Weighted Anderson clusters for a spin-(½, 5/2, 1, ½) Heisenberg strip with four sites and one triangle per cell

Each cell n ∈ ℤ has spins aₙ, bₙ, cₙ and dₙ of lengths ½, 5/2, 1 and ½ (ħ = 1), and

H = Σₙ [aₙ·bₙ + bₙ·cₙ + aₙ·cₙ + cₙ·dₙ + dₙ·aₙ₊₁].

Bound the ground-state energy per cell, e, by sharing each coupling among its copies in a finite cluster, equally and then optimally.

Gaps come from the printed, rounded bounds.

If the translates of K add up to H, then e is at least K's lowest level. All bounds are verified and rounded outwards. On the consecutive sites d₁, a₂, b₂, c₂, d₂ (written d₁…d₂), equal shares give

K = a₂·b₂ + b₂·c₂ + a₂·c₂ + c₂·d₂ + d₁·a₂.

The lowest sectors of K begin at −4 for total spin 0 (1 multiplet), −5.036 for 1 (4), −5.513 for 2 (7) and −3.109 for 3 (7). So e ≥ −5.513.

On a₁…b₂, equal shares give

K = (1/2) (a₁·b₁ + a₂·b₂) + b₁·c₁ + a₁·c₁ + c₁·d₁ + d₁·a₂.

The lowest sectors of K begin at −5.056 for total spin ½ (14 multiplets), −5.222 for 3/2 (22), −5.368 for 5/2 (24) and −5.5051 for 7/2 (23). So e ≥ −5.506.

The lowest multiplet has ⟨a₁·b₁⟩ = −1.75 and ⟨a₂·b₂⟩ = −1.59. To first order, moving part of a positive coupling to a copy with a higher mean raises the level. Optimizing and rounding gives

K = 0.35 a₁·b₁ + 0.65 a₂·b₂ + b₁·c₁ + a₁·c₁ + c₁·d₁ + d₁·a₂.

The lowest sectors of K begin at −5.201 for total spin 3/2, −5.345 for 5/2, −5.485 for 7/2 and −5.447 for 9/2. So e ≥ −5.485. This cluster's −5.484 in the table below uses the shares before rounding.

Matrix-product states of bond dimension χ give e ≤ −5.312 (χ = 2), −5.4582 (χ = 4) and −5.4586 (χ = 8 to 48). For 9 of the 18 clusters tried, picked by their results, the table has the lower bound with equal shares, that level's total spin, and the bound with optimized shares. A gap is the distance to −5.4586 as a fraction of |e| ≈ 5.4586.

cluster | spins | states | equal shares | total spin | gap | optimized | gap | time
d₁…d₂ | 5 | 144 | −5.513 | 2 | 1.0% | −5.513 | 1.0% | 0.01 s
a₁…b₂ | 6 | 864 | −5.506 | 7/2 | 0.87% | −5.484 | 0.47% | 0.03 s
c₁…a₃ | 7 | 864 | −5.788 | ½ | 6.0% | −5.510 | 0.94% | 0.04 s
d₁…b₃ | 7 | 1728 | −5.530 | 4 | 1.3% | −5.483 | 0.45% | 0.09 s
a₁…c₂ | 7 | 2592 | −5.618 | 5/2 | 2.9% | −5.4673 | 0.16% | 0.2 s
b₁…d₂ | 7 | 2592 | −5.499 | 7/2 | 0.74% | −5.482 | 0.43% | 0.1 s
a₁…d₂ | 8 | 5184 | −5.550 | 3 | 1.7% | −5.4650 | 0.12% | 0.3 s
d₁…d₃ | 9 | 10368 | −5.486 | 7/2 | 0.50% | −5.4650 | 0.12% | 0.6 s
d₁…a₄ | 10 | 20736 | −5.536 | 3 | 1.4% | −5.4650 | 0.12% | 1 s

So −5.4650 ≤ e ≤ −5.4586. The lower bound comes from the row d₁…a₄, whose shares are listed below. Optimized, a₁…b₂ already beats the −5.486 of nine spins with equal shares. The cluster c₁…a₃, which cuts b₁·c₁, a₁·c₁ on the left and a₃·b₃, a₃·c₃ on the right, leaves an optimized gap of 0.0514, which is 5.9 times the 0.0087 of a₁…c₂, which cuts d₀·a₁ on the left and c₂·d₂ on the right. On a₁…c₂ optimizing gains 0.1507. With the rest kept equal, reweighting aₙ·bₙ alone recovers 31% of the unrounded gain; bₙ·cₙ alone, 67%; aₙ·cₙ alone, 0.3% (separate gains need not add up).

On d₁…a₄, the rounded shares below, listed from left to right, prove e ≥ −5.4650. At the optimum, some state of the lowest level gives all copies of a term one mean. The means are uncertified.

term | copies' means at equal shares | new shares | common mean at the optimum | trial state
aₙ·bₙ | −1.67, −1.71 | 0.2, 0.8 | −1.651 | −1.648
bₙ·cₙ | −3.30, −3.35 | 0.83, 0.17 | −3.322 | −3.317
aₙ·cₙ | 0.45, 0.47 | 0.58, 0.42 | 0.459 | 0.451
cₙ·dₙ | −0.67, −0.57 | 0.91, 0.09 | −0.642 | −0.642
dₙ·aₙ₊₁ | −0.30, −0.23, −0.56 | 0.01, 0.99, 0 | −0.308 | −0.302

With coupling J on dₙ·aₙ₊₁, the cluster a₁…b₂ has these rounded best shares. The upper bounds use χ ≤ 16.

J | equal-share bound | shares of aₙ·bₙ | e ≥ | e ≤
0.25 | −5.2921 | 0.35, 0.65 | −5.2908 | −5.2848
0.5 | −5.349 | 0.35, 0.65 | −5.344 | −5.331
1.5 | −5.715 | 0.35, 0.65 | −5.673 | −5.632
2 | −5.966 | 0.35, 0.65 | −5.901 | −5.847